The quadrupole moment Θ_xx of 2-chloropyridine from energy bounds alone

2-Chloropyridine, C₅H₄ClN, is the planar ring N–C(Cl)–CH–CH–CH–CH, numbered 1 to 6 in that order, with Cl7 on C2. The ring atoms lie on a circle in the yz plane, with z pointing from its centre to N1 and numbers increasing from +z towards +y, and outside bonds are radial. It has N1–C2 = 1.31, C2–C3 = 1.40, C3–C4 = 1.40, C4–C5 = 1.40, C5–C6 = 1.40, C6–N1 = 1.33, C2–Cl7 = 1.75 and C–H = 1.09 Å. Ĥ is the Coulomb Hamiltonian of 8 π electrons (50 more are frozen) in 7 orbitals: π₁² π₂² π₃² π₄² of Hartree–Fock (RHF) in cc-pVDZ, and the 3 virtual π combinations closest to the STO-3G space. Its rounded integrals define a finite-basis problem, not the continuum one. Energies are in mEh, with totals counted from E(RHF) = −705.633 Eh. The Fock levels are π₁ −577 (27% on C2), π₂ −476 (70% on Cl7), π₃ −394 (34% on C4), π₄ −348 (25% on C5), π₅ 198 (36% on C4), π₆ 207 and π₇ 431 (18% each on C4 and C5). Percentages are uncertified weights of orbitals on atoms and, below, of vectors in excitations i → a of the RHF determinant (only the largest are listed).

ψ is the lowest of 490 ¹A′ states (in Cs), and A is the quadrupole moment Θ_xx, ½Σq(3x² − r²) over all charges q, about the centre of nuclear charge (in ea₀²). Operators are projected on these states. Enclose ⟨A⟩ in ψ from the concavity of the lowest energy of Ĥ + λA, using a sharp floor under the second level and these trial states, found anew at each λ in fixed orbitals: Ritz vectors in the Hartree–Fock determinant's Krylov spaces. Bounds are rounded outwards. Widths are taken from the printed bounds; other table entries, intermediate steps and diagnostics use unrounded values.

As exceptions, the worked example's bounds on ⟨A⟩, its δ, each λ* and ratios quoted in the text come from the printed numbers. The Ritz bound U is rounded up, and Temple's L down.

Shell by shell, RHF gives −36.708 (nuclei and frozen electrons) + 2×1.906 (π₁) + 2×6.470 (π₂) + 2×3.496 (π₃) + 2×4.133 (π₄) ≈ −4.70. A's spectrum lies between A₋ = −21.6 and A₊ = 16.8. With ψ as a trial state, the lowest ¹A′ level of Ĥ + λ(A + 4.7) obeys E₀(λ) ≤ E₀(0) + λ(⟨A⟩ + 4.7). So ⟨A⟩ is enclosed by a Ritz bound U ≥ E₀(0) and Temple's L = E − σ²/(β − E) ≤ E₀(±λ), where E and σ are a trial state's mean energy and spread. β is the second level (at λ = 0, 45% π₄ → π₅) rounded down, and is proved by an untimed Cholesky factorization after lifting the lowest state. λ is in mEh per ea₀².

Krylov 4 (4 functions) has U = −69.95. At λ = 10, L = −70.308 − 23.906²/(180 + 70.308) ≈ −72.60, so ⟨A⟩ ≥ −4.7 + (−72.60 + 69.95)/10 ≈ −5.0. At λ = −10, L = −75.519 − 25.027²/(156 + 75.519) ≈ −78.23, so ⟨A⟩ ≤ −4.7 + (−69.95 + 78.23)/10 ≈ −3.8.
λ | E | σ | β | L | ⟨A⟩
−50 | −157.79 | 49.7 | 54 | −169.46 | ≤ −2.7
−20 | −86.98 | 27.9 | 136 | −90.49 | ≤ −3.6
−10 | −75.52 | 25.0 | 156 | −78.23 | ≤ −3.8
−5 | −72.00 | 24.1 | 164 | −74.46 | ≤ −3.7
−2 | −70.59 | 23.7 | 168 | −72.96 | ≤ −3.1
0 | −69.95 | 23.6 | 170 | −72.27 | –
2 | −69.55 | 23.5 | 173 | −71.82 | ≥ −5.7
5 | −69.38 | 23.5 | 176 | −71.64 | ≥ −5.1
10 | −70.31 | 23.9 | 180 | −72.60 | ≥ −5.0
20 | −76.65 | 27.0 | 182 | −79.48 | ≥ −5.2
50 | −131.99 | 65.7 | 113 | −149.60 | ≥ −6.3

Summed over excited states, the uncertified curvature −E₀″(0) is χ = 2×0.586²/374 (16% π₄ → π₇) + 2×2.19²/425 (32% π₃ → π₆) + 2×2.55²/493 (36% π₂ → π₆) + 2×0.750²/561 (54% π₁ → π₆) + … ≈ 0.0599. If the uncertainty δ = U − L(0) = 2.32 and χ stayed constant, ±λ would give a width of 2δ/λ + χλ, which is least, 1.1, at λ* = √(4.64/0.0599) ≈ 8.8. Of the actual 1.2, rounding aside, about 55% comes from curvature, 37% from the errors of L and the rest from the error of U. Upper bounds E cannot replace L: doing so at λ = ±0.05 would claim [−4.4398, −4.4368], and miss the true −4.4345.

For each trial space, trying round λ in a range set by λ*, the excitation gap and A's spread, and with the width in units of 0.262, the distance from RHF's −4.696 to the uncertified true −4.434:
trial | dimension | ms each | δ | λ* | best λ tried | lower | upper | width
RHF | 1 | <0.1 | 320 | 100 | ±20 | A₋ | A₊ | 150
Krylov 2 | 2 | 0.4 | 42 | 37 | ±20 | −7.5 | −0.7 | 26
Krylov 4 | 4 | 0.7 | 2.3 | 8.8 | ±10 | −5.0 | −3.8 | 4.6
Krylov 6 | 6 | 1 | 0.072 | 1.6 | ±2 | −4.53 | −4.33 | 0.76
Krylov 8 | 8 | 1 | 0.014 | 0.68 | ±0.5 | −4.477 | −4.391 | 0.33
Krylov 12 | 12 | 2 | 7.6×10⁻⁵ | 0.050 | ±0.05 | −4.4376 | −4.4314 | 0.024

From Krylov 4 to Krylov 12, δ shrinks 30000-fold and the width 190-fold. The RHF value, −4.69603, is first excluded by Krylov 6, and Krylov 12 proves that correlation in this space raises ⟨A⟩ by 0.2584 to 0.2647 ea₀². ⟨A⟩ is negative, as Krylov 2 is the first to prove. Of the uncertified shift, 0.262, changes of occupation (chiefly π₃ −0.077, π₄ −0.073, π₅ +0.082, π₆ +0.080 and π₇ +0.034) supply 0.111. The other 0.151 is off-diagonal, A_pq times the density matrix, with its largest terms from π₃–π₅ (2×1.33×0.0244 ≈ 0.065), π₁–π₄ (2×2.74×0.00858 ≈ 0.047) and π₂–π₄ (2×0.650×0.0205 ≈ 0.027).